A lower bound on the ³P° energy of S¹²⁺, starting from three moments of the distance between electrons

In S¹²⁺, N = 4 electrons move around a fixed nucleus of charge Z = 16. In atomic units their nonrelativistic Hamiltonian is H = Σ h_i + Σ 1/r_ij, with h = −½∇² − Z/r and the second sum over the 6 pairs. We bound E, the lowest energy with total spin S = 1, orbital angular momentum L = 1 and odd parity, in the continuum and not just in a basis set. H conserves those and the z components of S and L, so we fix them all. States and levels of H always mean those of this sector. Working is shown rounded, but the final bounds have been verified in interval arithmetic from the exact integrals. Bounds on E are rounded outwards, and the windows between them come from the printed numbers. Some other working uses unrounded values, so its last digits may not match, and a number printed as zero may only be small.

Shells and pairs
The levels of h are −Z²/2n², which is −128 for the K shell (1s) and −32 for the L shell (2s and 2p). Call everything orthogonal to them external, or X. There h ≥ −Z²/18 = −14.22. The lowest occupation of the shells is K²L², with a one-electron energy of −(5/4)Z² = −320. Its only ³P° term comes from the configuration 1s² 2s 2p.

The mean of any function of r₁₂ in a pair state is a combination of the direct and exchange radial integrals F^k and G^k of its k-th Legendre component. For Z = 1 these are:
integral | r₁₂ | 1/r₁₂ | 1/r₁₂²
F⁰(1s,1s) | 35/16 | 5/8 | 2/3
F⁰(1s,2s) | 1007/162 | 17/81 | 0.09007
G⁰(1s,2s) | −896/19683 | 16/729 | 512/10935
F⁰(1s,2p) | 2549/486 | 59/243 | 0.08833
G¹(1s,2p) | −896/2187 | 112/2187 | 256/3645
F⁰(2s,2p) | 2001/256 | 83/512 | 17/420
G¹(2s,2p) | −837/256 | 45/512 | 3/56

They scale as 1/Z, Z and Z². Here are the pair states at Z = 16, with the mean number of pairs that the ³P° term has in each.
pair | number | integrals | ⟨r₁₂⟩ | ⟨1/r₁₂⟩ | ⟨1/r₁₂²⟩
1s² ¹S | 1 | F⁰ | 0.1367 | 10.00 | 170.7
1s2s ¹S | 1/2 | F⁰ + G⁰ | 0.3857 | 3.709 | 35.04
1s2s ³S | 3/2 | F⁰ − G⁰ | 0.3913 | 3.007 | 11.07
1s2p ¹P° | 1/2 | F⁰ + (1/3)G¹ | 0.3193 | 4.158 | 28.61
1s2p ³P° | 3/2 | F⁰ − (1/3)G¹ | 0.3363 | 3.612 | 16.62
2s2p ³P° | 1 | F⁰ − (1/3)G¹ | 0.5566 | 2.125 | 5.790

The upper bound
Summed over the pairs, the repulsion is 10.00 + (1/2)·3.709 + (3/2)·3.007 + (1/2)·4.158 + (3/2)·3.612 + 2.125 = 25.99, so the hydrogenic state has the energy −294.01. With Z − q in place of Z in its orbitals, it has −(5/4)(Z² − q²) + 1.624(Z − q). That is least at q = 0.650, and gives E ≤ −294.54. Hydrogenic orbitals with the separate charges 15.7 for 1s, 14.8 for 2s and 14 for 2p, made orthogonal in order of n, give E ≤ −294.90.

A first lower bound
Bazley's inequality says that 1/r₁₂ ≥ Π(Π r₁₂ Π)⁻¹Π for any projector Π on pair states. For each pair we may choose Π according to where the other electrons are, since that commutes with everything that acts on the pair. Take Π to project on the KK, KL or LL pair states, whichever makes the number of K electrons 2. The resulting Hamiltonian conserves the occupation of the shells. With two K electrons, each pair within the K and L shells keeps a repulsion of 1/⟨r₁₂⟩. All other pairs keep nothing.

In K²L² the repulsion kept is 7.314 + (1/2)·2.593 + (3/2)·2.555 + (1/2)·3.132 + (3/2)·2.973 + 1.796 = 20.27, which gives an energy of −299.73. In K²LX, the K and L electrons must have spin 1/2. Of such terms, 1s² 2s ²S keeps the least repulsion, 7.314 + (1/2)·2.593 + (3/2)·2.555 = 12.44. In the same way, each other occupation that occurs in the sector has a floor under its energy.
occupation | one-electron energy ≥ | lowest term | repulsion kept | floor
K²LX | −302.22 | 1s² 2s ²S | 12.44 | −289.78
K²X² | −284.44 | 1s² ¹S | 7.31 | −277.13
KL³ | −224.00 | – | 0 | −224.00
KL²X | −206.22 | – | 0 | −206.22
KLX² | −188.44 | – | 0 | −188.44
L⁴ | −128.00 | – | 0 | −128.00
L³X | −110.22 | – | 0 | −110.22
L²X² | −92.44 | – | 0 | −92.44
Of the remaining occupations that symmetry doesn't rule out, KX³ has the lowest floor, −170.67.
Every floor is higher, so E ≥ −299.74.

Spending the spare energy
The other occupations have energy to spare, and we can trade it for more repulsion in the lowest one. Write V = 1/r₁₂, W = Π(Π r₁₂ Π)⁻¹Π and Q = 1 − Π. Bazley's inequality loses Δ = ΠVΠ − W. For any operator Y, expanding (1 − r₁₂Y)†V(1 − r₁₂Y) ≥ 0 gives V ≥ Y + Y† − Y†r₁₂Y. With Y = (1 − τ)W + τVΠ, that is V ≥ ΠVΠ − (1 − τ)²Δ + τ(QVΠ + ΠVQ). The last term takes the pair out of Π, and we remove it by completing a square with any κ > 0:
V ≥ ΠVΠ − (1 − τ)²Δ − τ²σ²/κ − κQ, where σ² = ΠV²Π − (ΠVΠ)².
The best τ is Δκ/(Δκ + σ²), which recovers τΔ. In return, a pair that is outside Π now attracts with strength κ. We use this only where the other electrons' shells are those of K²L² less a pair in Π, with its own κ and τ for KK, KL and LL pairs, and keep Bazley's inequality elsewhere.

For example, 1s2p ³P° has Δ = 3.612 − 1/0.3363 = 0.638 and σ² = 16.62 − 3.612² = 3.58. For small κ a class of pairs recovers about κΔ²/σ². Q can be divided as well. Let a pair with both electrons external pay κ′ in place of κ. If σ′² is the share of σ² that comes from such states, then σ²/κ becomes (σ² − σ′²)/κ + σ′²/κ′. Finding σ′² takes further exact integrals, beyond the three moments. Summed over the pairs:
pairs | Δ | σ² | σ′² | Δ²/σ²
KK | 2.69 | 70.7 | 49.0 | 0.10
KL | 2.71 | 24.7 | 9.13 | 0.30
LL | 0.329 | 1.27 | 0.408 | 0.085

Each other occupation pays for every pair whose removal leaves the same shells as removing a pair from K²L². Its spare energy, the height of its floor above −299.73, has to cover both that payment and the gain in the bound.
occupation | spare energy | payment
K²LX | 9.96 | 2κ_KL + κ_LL
K²X² | 22.60 | κ′_LL
KL³ | 75.73 | 3κ_KK + 3κ_KL
KL²X | 93.51 | κ_KK + 2κ_KL
KLX² | 111.3 | κ′_KL
L⁴ | 171.7 | 6κ_KK
L³X | 189.5 | 3κ_KK
L²X² | 207.3 | κ′_KK

The occupation with the least to spare for each payment is K²LX. A unit of its spare energy buys at first 0.30/2 = 0.15 from KL pairs or 0.085 from LL pairs, if κ′ = κ. It pays nothing for KK pairs, so only the other occupations limit κ_KK. We optimize the prices in several forms, to two digits, and note which occupation has the least left over.
form | κ_KK | κ_KL | κ_LL | κ′_KK | κ′_KL | κ′_LL | least left over | gain
all equal | 2.9 | 2.9 | 2.9 | 2.9 | 2.9 | 2.9 | K²LX | 1.06
only KK pairs | 24 | 0 | 0 | 24 | 0 | 0 | KL³ | 1.28
only KK and KL pairs | 20 | 3.9 | 0 | 20 | 3.9 | 0 | K²LX | 1.97
only KK and LL pairs | 24 | 0 | 8.4 | 24 | 0 | 8.4 | K²LX | 1.51
κ′ = κ in each class | 20 | 3.6 | 0.72 | 20 | 3.6 | 0.72 | K²LX | 1.98
all free | 21 | 3.2 | 0.58 | 200 | 100 | 19 | K²LX | 2.84

The proof
KK pairs: σ²/κ is 21.6/21 + 49.0/200 = 1.27, so take τ = 0.68 ≈ 2.69/(2.69 + 1.27). The loss is 0.32²·2.69 + 0.68²·1.27 = 0.864.
KL pairs: σ²/κ is 15.6/3.2 + 9.13/100 = 4.96, so take τ = 0.35 ≈ 2.71/(2.71 + 4.96). The loss is 0.65²·2.71 + 0.35²·4.96 = 1.75.
LL pairs: σ²/κ is 0.867/0.58 + 0.408/19 = 1.52, so take τ = 0.18 ≈ 0.329/(0.329 + 1.52). The loss is 0.82²·0.329 + 0.18²·1.52 = 0.270.
So K²L² keeps a repulsion of 25.99 − 2.89 = 23.10, for an energy of −296.90. After paying, the lowest other floors are −289.78 − 2·3.2 − 0.58 = −296.76 for K²LX, −224.00 − 3·21 − 3·3.2 = −296.60 for KL³ and −277.13 − 19 = −296.13 for K²X².

Result
−296.90 ≤ E ≤ −294.90. The window of 2.00 is 7.7% of the hydrogenic state's repulsion, where Bazley's inequality alone left 4.84.